The curvature of the energy in N for atoms coupled to cavities on a wheel with seven spokes

The bonds ⟨ij⟩ are 1–2, 1–7, 1–8, 2–3, 2–8, 3–4, 3–8, 4–5, 4–8, 5–6, 5–8, 6–7, 6–8, 7–8. N bosonic excitations hop by −Σ t(bᵢ†bⱼ + bⱼ†bᵢ). On sites 1, 2, 3, 4, 5, 6 and 7 a two-level atom holds at most one, at energy δ, and elsewhere a cavity holds any number, at energy 0. With E(N) the lowest eigenvalue, is G = E(N + 1) + E(N − 1) − 2E(N) positive?
  (a) N = 2; t = 1; δ = 0
  (b) N = 2; t = 1; δ = −4

Bounds are rounded outwards (lower ones down, upper ones up). Percentages come from the rounded numbers as printed.

(a) Take N = 1. Use the symmetric wavefunction ψ of the N positions, labelled by the sites' occupations. A hop from a site with n bosons then carries a factor n. No off-diagonal element is positive, so by Perron–Frobenius some ground state is nonnegative and has every symmetry. Up to the site permutations (1 2 3 4 5 6 7) and (1 2)(3 7)(4 6), the amplitudes (with their weights) are ψ₁ on 10000000 (7), ψ₂ on 00000001 (1). The weight w counts the configurations that share an amplitude, times N!/Π nᵢ!. H is symmetric for the squared norm Σ wψ², and ⟨H⟩ = Σ wψ(Hψ)/Σ wψ². On the amplitudes, H acts as
  (Hψ)₁ = −2ψ₁ − ψ₂
  (Hψ)₂ = −7ψ₁
For any positive ψ, the lowest level is a weighted average of the entry-by-entry ratios Hψ/ψ, as the overlap of ψ with that nonnegative ground state shows. So the least ratio is a lower bound (Barta), while ⟨H⟩ is an upper bound. ψ = (6, 11) gives Hψ = (−23, −42), with ratios of about −3.83, −3.82. The least gives E(1) ≥ −23/6 ≥ −3.8334, and ⟨H⟩ = (−966 − 462)/(252 + 121) = −1428/373 ≤ −3.8284.

Take N = 2. The amplitudes (with their weights) are ψ₁ on 11000000 (14), ψ₂ on 10100000 (14), ψ₃ on 10010000 (14), ψ₄ on 10000001 (14), ψ₅ on 00000002 (1). Now
  (Hψ)₁ = −2ψ₂ − 2ψ₄
  (Hψ)₂ = −2ψ₁ − 2ψ₃ − 2ψ₄
  (Hψ)₃ = −2ψ₂ − 2ψ₃ − 2ψ₄
  (Hψ)₄ = −2ψ₁ − 2ψ₂ − 2ψ₃ − 2ψ₄ − ψ₅
  (Hψ)₅ = −14ψ₄
ψ = (8, 11, 11, 18, 35) gives Hψ = (−58, −74, −80, −131, −252), with ratios of about −7.25, −6.73, −7.27, −7.28, −7.2. The least gives E(2) ≥ −131/18 ≥ −7.2778, and ⟨H⟩ = (−6496 − 11396 − 12320 − 33012 − 8820)/(896 + 1694 + 1694 + 4536 + 1225) ≤ −7.1721.

Take N = 3. The amplitudes (with their weights) are ψ₁ on 11100000 (42), ψ₂ on 11010000 (84), ψ₃ on 11001000 (42), ψ₄ on 11000001 (42), ψ₅ on 10101000 (42), ψ₆ on 10100001 (42), ψ₇ on 10010001 (42), ψ₈ on 10000002 (21), ψ₉ on 00000003 (1). Now
  (Hψ)₁ = −2ψ₂ − 2ψ₄ − ψ₆
  (Hψ)₂ = −ψ₁ − ψ₂ − ψ₃ − ψ₄ − ψ₅ − ψ₆ − ψ₇
  (Hψ)₃ = −2ψ₂ − ψ₄ − 2ψ₅ − 2ψ₇
  (Hψ)₄ = −2ψ₁ − 2ψ₂ − ψ₃ − 2ψ₆ − 2ψ₈
  (Hψ)₅ = −2ψ₂ − 2ψ₃ − 2ψ₅ − 2ψ₆ − ψ₇
  (Hψ)₆ = −ψ₁ − 2ψ₂ − 2ψ₄ − 2ψ₅ − 2ψ₇ − 2ψ₈
  (Hψ)₇ = −2ψ₂ − 2ψ₃ − ψ₅ − 2ψ₆ − 2ψ₇ − 2ψ₈
  (Hψ)₈ = −4ψ₄ − 4ψ₆ − 4ψ₇ − 2ψ₈ − ψ₉
  (Hψ)₉ = −21ψ₈
ψ = (3, 3, 3, 5, 4, 6, 6, 11, 23) gives Hψ = (−22, −30, −31, −49, −38, −61, −62, −113, −231), with ratios of about −7.33, −10, −10.33, −9.8, −9.5, −10.17, −10.33, −10.27, −10.04. The least gives E(3) ≥ −31/3 ≥ −10.3334, and ⟨H⟩ = (−2772 − 7560 − 3906 − 10290 − 6384 − 15372 − 15624 − 26103 − 5313)/(378 + 756 + 378 + 1050 + 672 + 1512 + 1512 + 2541 + 529) = −2121/212 ≤ −10.0047.

Hence G ≥ −10.3334 − 3.8334 − 2·(−7.1721) = 0.1774 and G ≤ −10.0047 − 3.8284 − 2·(−7.2778) = 0.7225, a range of 114% of the uncertified numerical value 0.480. So G > 0, and at any chemical potential μ strictly between −3.3387 and −3.1613, E − μN is lower at N = 2 than at 1 or 3.

(b) Take N = 1. Up to the site permutations (1 2 3 4 5 6 7) and (1 2)(3 7)(4 6), the amplitudes (with their weights) are ψ₁ on 10000000 (7), ψ₂ on 00000001 (1). Now
  (Hψ)₁ = −6ψ₁ − ψ₂
  (Hψ)₂ = −7ψ₁
ψ = (1, 1) gives Hψ = (−7, −7), and the ratios are all equal, so E(1) = −7.

Take N = 2. The amplitudes (with their weights) are ψ₁ on 11000000 (14), ψ₂ on 10100000 (14), ψ₃ on 10010000 (14), ψ₄ on 10000001 (14), ψ₅ on 00000002 (1). Now
  (Hψ)₁ = −8ψ₁ − 2ψ₂ − 2ψ₄
  (Hψ)₂ = −2ψ₁ − 8ψ₂ − 2ψ₃ − 2ψ₄
  (Hψ)₃ = −2ψ₂ − 10ψ₃ − 2ψ₄
  (Hψ)₄ = −2ψ₁ − 2ψ₂ − 2ψ₃ − 6ψ₄ − ψ₅
  (Hψ)₅ = −14ψ₄
ψ = (19, 27, 30, 24, 26) gives Hψ = (−254, −362, −402, −322, −336), with ratios of about −13.37, −13.41, −13.4, −13.42, −12.92. The least gives E(2) ≥ −161/12 ≥ −13.4167, and ⟨H⟩ = (−67564 − 136836 − 168840 − 108192 − 8736)/(5054 + 10206 + 12600 + 8064 + 676) ≤ −13.3925.

Take N = 3. The amplitudes (with their weights) are ψ₁ on 11100000 (42), ψ₂ on 11010000 (84), ψ₃ on 11001000 (42), ψ₄ on 11000001 (42), ψ₅ on 10101000 (42), ψ₆ on 10100001 (42), ψ₇ on 10010001 (42), ψ₈ on 10000002 (21), ψ₉ on 00000003 (1). Now
  (Hψ)₁ = −12ψ₁ − 2ψ₂ − 2ψ₄ − ψ₆
  (Hψ)₂ = −ψ₁ − 13ψ₂ − ψ₃ − ψ₄ − ψ₅ − ψ₆ − ψ₇
  (Hψ)₃ = −2ψ₂ − 12ψ₃ − ψ₄ − 2ψ₅ − 2ψ₇
  (Hψ)₄ = −2ψ₁ − 2ψ₂ − ψ₃ − 8ψ₄ − 2ψ₆ − 2ψ₈
  (Hψ)₅ = −2ψ₂ − 2ψ₃ − 14ψ₅ − 2ψ₆ − ψ₇
  (Hψ)₆ = −ψ₁ − 2ψ₂ − 2ψ₄ − 2ψ₅ − 8ψ₆ − 2ψ₇ − 2ψ₈
  (Hψ)₇ = −2ψ₂ − 2ψ₃ − ψ₅ − 2ψ₆ − 10ψ₇ − 2ψ₈
  (Hψ)₈ = −4ψ₄ − 4ψ₆ − 4ψ₇ − 6ψ₈ − ψ₉
  (Hψ)₉ = −21ψ₈
ψ = (14, 21, 23, 16, 30, 21, 22, 20, 22) gives Hψ = (−263, −399, −438, −303, −572, −400, −420, −378, −420), with ratios of about −18.79, −19, −19.04, −18.94, −19.07, −19.05, −19.09, −18.9, −19.09. The least gives E(3) ≥ −210/11 ≥ −19.0910, and ⟨H⟩ = (−154644 − 703836 − 423108 − 203616 − 720720 − 352800 − 388080 − 158760 − 9240)/(8232 + 37044 + 22218 + 10752 + 37800 + 18522 + 20328 + 8400 + 484) ≤ −19.0182.

Hence G ≥ −19.091 − 7 − 2·(−13.3925) = 0.694 and G ≤ −19.0182 − 7 − 2·(−13.4167) = 0.8152, a range of 16% of the numerical value 0.767. So G > 0, and at any chemical potential μ strictly between −6.3925 and −5.6985, E − μN is lower at N = 2 than at 1 or 3.